LiH³⁺ at a bond length of 1.5: finding a lower bound with a short, complete proof

An electron moves around two fixed nuclei on the z axis: A, of charge 3, at z = −0.75, and B, of charge 1, at z = 0.75. Its distances are a from A and b from B. E is the ground-state energy. In atomic units, without the constant Coulomb energy between A and B,
  H = −∇²/2 + V, with V = −3/a − 1/b.
A large variational calculation gives a computed E, which guides the searches but is not used in the proofs. The task is to prove a lower bound without a basis set, and to find an upper bound.

Use the prolate spheroidal coordinates λ = 2(a + b)/3 and μ = 2(a − b)/3, and let p = λ² − μ², so that λ ≥ 1, −1 ≤ μ ≤ 1 and V = 8μ/(3p) − 16λ/(3p). The lowest state is unique and has no nodes, so it is a function of λ and μ. With Δ = ∇²,
  |∇λ|² = 16(λ² − 1)/(9p), |∇μ|² = 16(1 − μ²)/(9p), ∇λ·∇μ = 0, Δλ = 32λ/(9p), Δμ = −32μ/(9p).

The local energy of φ = exp(−S) is
  W = Hφ/φ = V + ΔS/2 − |∇S|²/2.
For any state ψ of this form, integration by parts gives ⟨ψ|H − W|ψ⟩ = ∫|∇ψ − ψ∇φ/φ|²/2 ≥ 0, so E ≥ inf W (Barta's inequality). Here S must be finite inside the region. It may have cusps, but no kink across a surface, which would add a delta function to W. To be checked by hand, the proof must be short, so allow at most 15 terms in the numerator of W minus a constant, as one fraction in λ and μ. Limits are for ε → 0⁺. Proved bounds are rounded outwards, the window comes from the printed bounds, and its percentage is rounded up.

A beam search adds simple terms to S one at a time, within that limit, with constants sized from the variational calculation. At each step it keeps up to three forms of S, judged by their gap to the computed E and the length of the numerator, and in all it tries about 25. The steps below retrace the winning form, and show in hindsight that all but the last fall short of the final bound. Each new term is compared with others that are picked afterwards, from those that do clearly worse, or from the best few of those that are too long for the search.

Start with S = αλ + βμ, for which
  W = −8α²(λ² − 1)/(9p) − 8β²(1 − μ²)/(9p) + 16(α − 3)λ/(9p) + 8(3 − 2β)μ/(9p).
A search over simple configurations finds a few that bound inf W from above.
  At λ = 1, μ = ε − 1 (at A), εW tends to C₁ = 8α/9 + 8β/9 − 4, which must not be negative.
  At λ = 1, μ = 1 − ε (at B), εW tends to C₂ = 8α/9 − 8β/9 − 4/3, which must not be negative.
  At λ = 1.5, μ = 1 (on the axis, 0.38 from B), W is W₁ = −8α²/9 + 32α/15 − 64β/45 − 64/15.
So inf W ≤ W₁ + 13C₁/5 + C₂ = −8α²/9 + 16α/3 − 16 = −8 − 8(α − 3)²/9. Whatever the coefficients, that is at most −8.

Some candidates for a term γf, with all the coefficients optimized (computed):
  f | terms in the numerator | best γ | inf W
  ln(1.5 + μ) | 11 | 0.93 | −5.93
  ln(2 − μ²) | 13 | 0.40 | −5.57
  μ⁶ | 11 | −0.13 | −5.92
  ln(2 − μ) | 11 | 2.1 | −5.25
  λ/(0.5 + λ) | 17 | no gain (meaning under about 1% of what is left to gain)
The winning form has f = ln(2 − μ), for which Δf = (32μ/(2 − μ) − 16(1 − μ²)/(2 − μ)²)/(9p), so that S = αλ + βμ + γ ln(2 − μ).
The optimum has α ≈ 2.31, β ≈ 2.94 and γ ≈ 2.14. To leave room to round the coefficients, aim for E ≥ −5.26.

Round the coefficients to fractions one at a time, optimizing the rest again. Repeat with larger denominators, and keep the shortest proof found. With S = 2.32λ + 2.94μ + 2.16 ln(2 − μ),
  p(V + 5.26) = 263λ²/50 − 16λ/3 + 8μ/3 − 263μ²/50
  pΔS/2 = 928λ/225 − 392μ/75 + 96μ/(25(2 − μ)) − 48(1 − μ²)/(25(2 − μ)²)
  p|∇S|²/2 = 26912(λ² − 1)/5625 + 8(1 − μ²)(2.94 − 2.16/(2 − μ))²/9
The variables separate, as p(W + 5.26) = F + G with
  F = 26912/5625 − 272λ/225 + 5351λ²/11250
  G = −64μ/25 − 263μ²/50 + 96μ/(25(2 − μ)) − 48(1 − μ²)/(25(2 − μ)²) − 8(1 − μ²)(2.94 − 2.16/(2 − μ))²/9
Numerically, F is lowest near λ = 1.27, at 4.0162, and G near μ = −0.84, at −4.0099. As p > 0, it is enough to prove F ≥ 4.013 and G ≥ −4.013.
Clearing the denominators of F,
  N = 45000(F − 4.013) = 34711 − 54400λ + 21404λ²
Put λ = 1 + w, with w ≥ 0. Then
  N = 1715 − 11592w + 21404w²
Rounding each coefficient down gives N ≥ 10Q, where
  Q = 171 − 1160w + 2140w²
    Its terms come closest to cancelling near w = 0.28, so try simple squares, including some that are small there, and choose among them by linear programming:
    = 42(2 − 7w)² + 3 + 16w + 82w²
Clearing the denominators of G,
  M = 5000(2 − μ)²(4.013 + G) = 9156 + 4156μ − 20447μ² − 4816μ³ + 12116μ⁴
Put μ = 2v − 1, with 0 ≤ v ≤ 1. Then
  M = 1485 − 35724v + 266788v² − 426240v³ + 193856v⁴ = 360(2 − 25v + 23v²)² + 6v(1 − v)²(26 + 1033v) + 2782v²(1 − v²) + 45 + 120v
In the final forms, every term is a product of squares and of factors that are nonnegative in the allowed ranges, so W ≥ −5.26 everywhere, and E ≥ −5.26.

For an upper bound, try ψ = P exp(−S), with S = αλ and P a polynomial. With the parameters optimized (computed), a constant polynomial gives −3.4661. Add up to three more terms, one at a time, for as long as each closes at least 5% of the gap to the computed E and leaves the working short.
For the first of them, 10 candidates are tried. The best, and a few of those that do clearly worse, would give:
  μ: −4.4274
  λ³: −3.4665
  μ³: −4.1257
Keep μ.
The other nine are tried for the next term, and are listed in the same way:
  λ²: −4.4274
  λ³: −4.4274
  μ⁴: −4.9270
  μ²: −5.0052
  λ: −4.4274
Keep μ².
The other eight are tried for the next term, and are listed in the same way:
  λ: −5.0052
  λμ²: −5.0052
  μ³: −5.1521
  λ²μ²: −5.0052
  λ²: −5.0052
Keep μ³.

Take S = 7λ/3 and P = 3 − 6μ + 10μ² − 7μ³. By the variational principle E ≤ ⟨WP² + |∇P|²/2⟩/⟨P²⟩, where ⟨X⟩ is the mean of X with weight exp(−2S). Here
  W = V + ΔS/2 − |∇S|²/2 = 8(49 − 12λ + 27μ − 49λ²)/(81p)
  P² = 9 − 36μ + 96μ² − 162μ³ + 184μ⁴ − 140μ⁵ + 49μ⁶
  |∇P|²/2 = 8(36 − 240μ + 616μ² − 600μ³ − 211μ⁴ + 840μ⁵ − 441μ⁶)/(9p)
The volume element is proportional to λ² − μ², with μ from −1 to 1 and λ from 1 to ∞. Every integrand is then a polynomial times exp(−kλ), and the integrals Aₙ of λⁿ exp(−kλ) obey Aₙ = A₀ + nAₙ₋₁/k.
With the exact means, ⟨P²⟩ ≈ 63.1809 and ⟨WP² + |∇P|²/2⟩ ≈ −325.453, which proves E ≤ −5.1511.

Together, −5.26 ≤ E ≤ −5.1511, a window of 0.1089. The continuum starts at 0, so the state is bound, and the window is at most 2.2% of its binding energy.